Order of two Bloch levels at Γ in a rectangular lattice with plane group p2gg

A particle in the infinite continuum has H = −∇² + V, with

V = −C₁ − 0.5 C₂
C₁ = cos x cos y
C₂ = sin 2x sin y

The coordinates are the phases bᵢ·r of the cell's reciprocal basis, so ∇² = ∂x² + 1.5∂y², with energies in units of ħ²b₁²/2m. Reciprocal vectors G = (h, j) have integer entries, and |G|² = h² + 1.5j².

At Bloch vector k = (0, 0), sector A is even under (x, y) → (−x + π, y + π), and odd under (−x, −y). Sector B is even under (−x, −y), and odd under (−x + π, y + π). Bound their lowest levels, E_A and E_B, and Δ = E_B − E_A.

Bounds are rounded outwards (lower ones down, upper ones up). Percentages, and bounds on Δ for this V, come from the printed numbers.

Term by term V ≥ −(1×1 + 0.5×1) = −1.5, and subdividing the cell proves V ≥ v = −1.01.

Sector A has symmetrized waves of kinetic energy 1, 2.5, 5.5, …, of which nine are needed.

function | kinetic energy t | mean square
f₁ = sin x | 1 | 1/2
f₂ = cos x sin y | 2.5 | 1/4
f₃ = sin 2x cos y | 5.5 | 1/4
f₄ = sin 2y | 6 | 1/2
f₅ = sin x cos 2y | 7 | 1/4
f₆ = sin 3x | 9 | 1/2
f₇ = cos 3x sin y | 10.5 | 1/4
f₈ = sin 3x cos 2y | 15 | 1/4
f₉ = cos 4x sin 2y | 22 | 1/4

C₁f₁ = (1/2) f₃
C₂f₁ = (1/2) f₂ − (1/2) f₇
Vf₁ = −0.25 f₂ − 0.5 f₃ + 0.25 f₇
C₁f₃ = (1/4) f₁ + (1/4) f₅ + (1/4) f₆ + (1/4) f₈
C₂f₃ = (1/4) f₄ − (1/4) f₉
Vf₃ = −0.25 f₁ − 0.125 f₄ − 0.25 f₅ − 0.25 f₆ − 0.25 f₈ + 0.125 f₉

So f₁ has energy θ = 1, and squared couplings (after normalization) w₂ = 0.25²/2 = 0.03125, w₃ = 0.5²/2 = 0.125 and w₇ = 0.25²/2 = 0.03125. Orthogonal to f₁ and f₃, H ≥ t + v ≥ 2.5 − 1.01 = 1.49. So E = 0.9145 is a lower bound if the Schur complement of H − E on f₁ and f₃ is nonnegative. Each other function lowers that by at most the product of its couplings over t + v − E, which leaves 1/2 × [[a, b], [b, c]], with
a = 0.0855 − 0.03125/0.5755 − 0.03125/8.5755 ≥ 0.02755
c = 2.29275 − 0.015625/4.0755 − 0.03125/5.0755 − 0.0625/7.0755 − 0.03125/13.0755 − 0.0078125/20.0755 ≥ 2.27114
b = −0.25
As a > 0 and ac ≥ b², E_A ≥ 0.9145. From above, f₁ + u f₃ has energy (1 − 0.5 u + 2.75 u²)/(1 + 0.5 u²), and u = 0.11 gives E_A ≤ 0.9724.

Sector B starts at t = 1, 1.5, 2.5, …, of which seven are needed.

function | t | mean square
g₁ = cos x | 1 | 1/2
g₂ = cos y | 1.5 | 1/2
g₃ = sin x sin y | 2.5 | 1/4
g₄ = cos 2x cos y | 5.5 | 1/4
g₅ = cos x cos 2y | 7 | 1/4
g₆ = sin 2x sin 2y | 10 | 1/4
g₇ = sin 3x sin y | 10.5 | 1/4

C₁g₁ = (1/2) g₂ + (1/2) g₄
C₂g₁ = (1/2) g₃ + (1/2) g₇
Vg₁ = −0.5 g₂ − 0.25 g₃ − 0.5 g₄ − 0.25 g₇
C₁g₂ = (1/2) g₁ + (1/2) g₅
C₂g₂ = (1/2) g₆
Vg₂ = −0.5 g₁ − 0.5 g₅ − 0.25 g₆

Here θ = 1, and w₂ = 0.5² = 0.25, w₃ = 0.25²/2 = 0.03125, w₄ = 0.5²/2 = 0.125 and w₇ = 0.25²/2 = 0.03125. Keeping g₁ and g₂, with E = 0.63 below 2.5 − 1.01:
a = 0.37 − 0.03125/0.86 − 0.125/3.86 − 0.03125/8.86 ≥ 0.2977
c = 0.87 − 0.125/5.36 − 0.03125/8.36 ≥ 0.8429
b = −0.5
As a > 0 and ac ≥ b², E_B ≥ 0.63. From above, g₁ + u g₂ has energy (1 − u + 1.5 u²)/(1 + u²), and u = 0.62 gives E_B ≤ 0.691.

So far −0.3424 ≤ Δ ≤ −0.2235, which already puts B lower. Now let P project on a sector's n functions of least kinetic energy, listed above or not. Ritz's upper bound ignores the rest. Schur's lower bound keeps the couplings to them, but lowers V to −1.01 among them. Aronszajn's lowers W = V + 1.01 ≥ 0 to WP(PWP)⁻¹PW, and also bounds the second level, which Temple's inequality needs.

sector | n | Ritz (upper) | Schur | Aronszajn | Temple | (upper − best lower)/splitting | time
A | 1 | 1.000 | 0.907 | 0.914 | 0.668 | 29% | 2 ms
A | 3 | 0.9524 | 0.9475 | 0.9476 | 0.9279 | 1.6% | 2 ms
A | 7 | 0.9514 | 0.9477 | 0.9478 | 0.9312 | 1.2% | 2 ms
A | 17 | 0.94816886 | 0.94816861 | 0.94816861 | 0.94816428 | 8.4×10⁻⁵% | 2 ms
B | 1 | 1.00 | 0.16 | 0.34 | −0.97 | 222% | 2 ms
B | 3 | 0.679 | 0.645 | 0.647 | 0.534 | 11% | 2 ms
B | 7 | 0.6529 | 0.6502 | 0.6503 | 0.6319 | 0.87% | 2 ms
B | 17 | 0.65052366 | 0.65052338 | 0.65052338 | 0.65051675 | 9.4×10⁻⁵% | 2 ms

Hence −0.29764548 ≤ Δ ≤ −0.29764495, and B is lower. Among all the levels at this k (uncertified), E_A is band 3 and E_B is band 2.

First-order perturbation theory gives Δ = 0, missing the splitting. Second order gives 1 − 0.03125/1.5 − 0.125/4.5 − 0.03125/9.5 ≈ 0.948099 for A, which is provably too low, by about 0.023% of |Δ|. For B it gives 1 − 0.25/0.5 − 0.03125/1.5 − 0.125/4.5 − 0.03125/9.5 ≈ 0.448099, which is provably too low, by about 68% of |Δ|.

With λV in place of V, the two unrounded second-order sums predict Δ ≈ −0.5 λ².

λ | predicted | certified Δ
−1 | −0.500 | [−0.298, −0.297]
0.25 | −0.0313 | [−0.0294, −0.0293]
0.5 | −0.125 | [−0.103, −0.102]
1 | −0.500 | [−0.298, −0.297]
2 | −2.00 | [−0.711, −0.710]
4 | −8.00 | [−1.41, −1.40]